Casimir bounds for a Heisenberg magnet on a graph of ten sites and eleven bonds

Site i has spin sᵢ and spin vector Sᵢ (ħ = 1). Enclose the lowest eigenvalue E₀ of
  (a) H = S₁·S₂ + 3S₂·S₃ + S₂·S₄ + 3S₃·S₅ + 3S₄·S₆ + 3S₄·S₇ + 3S₅·S₈ + 3S₆·S₉ + 3S₇·S₉ + S₈·S₉ + S₈·S₁₀, with all spins 1
  (b) H = 3S₁·S₂ + S₂·S₃ + 2S₂·S₄ + 3S₃·S₅ + 3S₄·S₆ + 3S₄·S₇ + S₅·S₈ + 3S₆·S₉ + 3S₇·S₉ + 2S₈·S₉ + 3S₈·S₁₀, with spin 1/2 on sites 1, 2, 8 and 10; 3/2 on sites 3, 4, 5, 6, 7 and 9
  (c) H = 3S₁·S₂ + 3S₂·S₃ + 2S₂·S₄ + S₃·S₅ + S₄·S₆ + S₄·S₇ + 3S₅·S₈ + S₆·S₉ + S₇·S₉ + 3S₈·S₉ + S₈·S₁₀, with all spins 1/2

Bounds are rounded outwards (lower ones down, upper ones up). Percentages come from the rounded numbers as printed.

(a) Giving each term its own lowest eigenvalue, E₀ ≥ −50. Larger blocks can do better, and the addition of angular momenta solves some of them.

If the spins of two groups of sites add up to p ≥ q, the scalar product of their spin vectors is at least −q(p + 1). Allowing stars (a site with some of its neighbours), write H as the sum of the left sides in
  S₂·S₃ ≥ −1·2 = −2
  S₂·(S₁ + S₃) ≥ −1·3 = −3
  S₃·(S₂ + S₅) ≥ −3
  S₄·(S₂ + S₆ + S₇) ≥ −1·4 = −4
  2S₅·(S₃ + S₈) ≥ −2·1·3 = −6
  2S₆·(S₄ + S₉) ≥ −6
  2S₇·(S₄ + S₉) ≥ −6
  S₈·(S₅ + S₉ + S₁₀) ≥ −4
  S₉·(S₆ + S₇) ≥ −3
The shared terms add up: 1 + 1 + 1 = 3 for S₂·S₃; 1 + 2 = 3 for S₃·S₅, S₄·S₆, S₄·S₇; 2 + 1 = 3 for S₅·S₈, S₆·S₉, S₇·S₉. So E₀ ≥ −37. Allowing bipartite blocks (two groups with every bond between them) gains nothing.

For an upper bound, take the state with
  S₁ + S₃ + S₈ (spin 3) and S₂ + S₅ + S₁₀ (spin 3) coupled to spin 0, with scalar product −12
  S₄ + S₉ (spin 2) and S₆ + S₇ (spin 2) coupled to spin 0, with scalar product −6
In a group of sites at its largest spin p, Sᵢ acts as sᵢ/p times the group's spin, and an inner bond gives sᵢsⱼ. A bond between separate factors of the state gives ⟨Sᵢᶻ⟩⟨Sⱼᶻ⟩. This gives ⟨H⟩ = −4/3 + 3·(−4/3) + 3·(−4/3) + 3·(−3/2) + 3·(−3/2) + 3·(−4/3) + 3·(−3/2) + 3·(−3/2) − 4/3 = −98/3 ≤ −32.6666.

Hence −37 ≤ E₀ ≤ −32.6666, a gap of 13% of the trial energy's depth below the spectrum's mean (at 0).

(b) Term by term, E₀ ≥ −273/4.

Allowing stars, write H as the sum of the left sides in
  3S₁·S₂ ≥ −3·(1/2)·(3/2) = −9/4
  S₃·S₅ ≥ −(3/2)·(5/2) = −15/4
  3S₈·S₁₀ ≥ −9/4
  S₃·(S₂ + S₅) ≥ −(3/2)·3 = −9/2
  2S₄·(S₂ + S₆ + S₇) ≥ −2·(3/2)·(9/2) = −27/2
  S₅·(S₃ + S₈) ≥ −9/2
  S₆·(S₄ + S₉) ≥ −(3/2)·4 = −6
  S₇·(S₄ + S₉) ≥ −6
  2S₉·(S₆ + S₇ + S₈) ≥ −27/2
Here 1 + 1 + 1 = 3 for S₃·S₅; 2 + 1 = 3 for S₄·S₆, S₄·S₇; 1 + 2 = 3 for S₆·S₉, S₇·S₉. So E₀ ≥ −225/4 = −56.25. Allowing bipartite blocks gains nothing.

For an upper bound, take the state with
  S₆ + S₇ (spin 3) and S₄ + S₉ (spin 3) coupled to spin 0, with scalar product −12
  the singlets S₁·S₂ = S₈·S₁₀ = −3/4, S₃·S₅ = −15/4
This gives ⟨H⟩ = 3·(−3/4) + 3·(−15/4) + 3·(−3) + 3·(−3) + 3·(−3) + 3·(−3) + 3·(−3/4) = −207/4 = −51.75.

Hence −56.25 ≤ E₀ ≤ −51.75, a gap of 8.7% of the trial energy's depth below the spectrum's mean (at 0).

(c) Term by term, E₀ ≥ −15.

Allowing stars, write H as the sum of the left sides in
  2S₂·(S₁ + S₃) ≥ −2·(1/2)·2 = −2
  S₂·(S₁ + S₃ + S₄) ≥ −(1/2)·(5/2) = −5/4
  S₄·(S₂ + S₆ + S₇) ≥ −5/4
  S₅·(S₃ + S₈) ≥ −(1/2)·2 = −1
  S₈·(S₅ + S₉) ≥ −1
  S₈·(S₅ + S₉ + S₁₀) ≥ −5/4
  S₉·(S₆ + S₇ + S₈) ≥ −5/4
Here 2 + 1 = 3 for S₁·S₂, S₂·S₃; 1 + 1 = 2 for S₂·S₄; 1 + 1 + 1 = 3 for S₅·S₈, S₈·S₉. So E₀ ≥ −9. Allowing bipartite blocks gains nothing.

For an upper bound, take 4a − 3b + 4c − 3d, where a = (1,2)(3,5)(4,6)(7,10)(8,9), b = (1,2)(3,10)(4,6)(5,8)(7,9), c = (1,10)(2,3)(4,6)(5,8)(7,9), d = (1,2)(3,10)(4,7)(5,8)(6,9) are products of singlets (↑↓ − ↓↑)/√2. Between two of them, Sᵢ·Sⱼ is −3/4 or 3/4 times the overlap if their bonds link i to j in an odd or even number of steps, and otherwise 0. So
  ⟨a|H|a⟩ = (3/4)(−3 − 1 − 1 − 3) = −6
  ⟨a|b⟩ = −1/4, ⟨a|H|b⟩ = (−3/16)(−3 − 1 − 1 − 3 − 1 − 3 − 1) = 39/16
  ⟨a|c⟩ = 1/8, ⟨a|H|c⟩ = (3/32)(−3 − 3 − 1 − 1 − 3 − 1 − 3 − 1) = −3/2
  ⟨a|d⟩ = −1/8, ⟨a|H|d⟩ = (−3/32)(−3 − 1 − 1 − 1 − 3 − 1 − 1 − 3 − 1) = 45/32
  ⟨b|H|b⟩ = (3/4)(−3 − 1 − 3 − 1) = −6
  ⟨b|c⟩ = −1/2, ⟨b|H|c⟩ = (−3/8)(−3 − 3 − 1 − 3 − 1) = 33/8
  ⟨b|d⟩ = 1/2, ⟨b|H|d⟩ = (3/8)(−3 − 1 − 1 − 3 − 1 − 1) = −15/4
  ⟨c|H|c⟩ = (3/4)(−3 − 1 − 3 − 1) = −6
  ⟨c|d⟩ = −1/4, ⟨c|H|d⟩ = (−3/16)(−3 − 3 − 1 − 1 − 3 − 1 − 1) = 39/16
  ⟨d|H|d⟩ = (3/4)(−3 − 1 − 3 − 1) = −6
and ⟨H⟩ = [16·(−6) − 24·(39/16) + 32·(−3/2) − 24·(45/32) + 9·(−6) − 24·(33/8) + 18·(−15/4) + 16·(−6) − 24·(39/16) + 9·(−6)]/[16 − 24·(−1/4) + 32·(1/8) − 24·(−1/8) + 9 − 24·(−1/2) + 18·(1/2) + 16 − 24·(−1/4) + 9] = −887/120 ≤ −7.3916.

Hence −9 ≤ E₀ ≤ −7.3916, a gap of 22% of the trial energy's depth below the spectrum's mean (at 0). Numerically (uncertified) E₀ ≈ −8.1710, so the lower bound has 52% of the slack.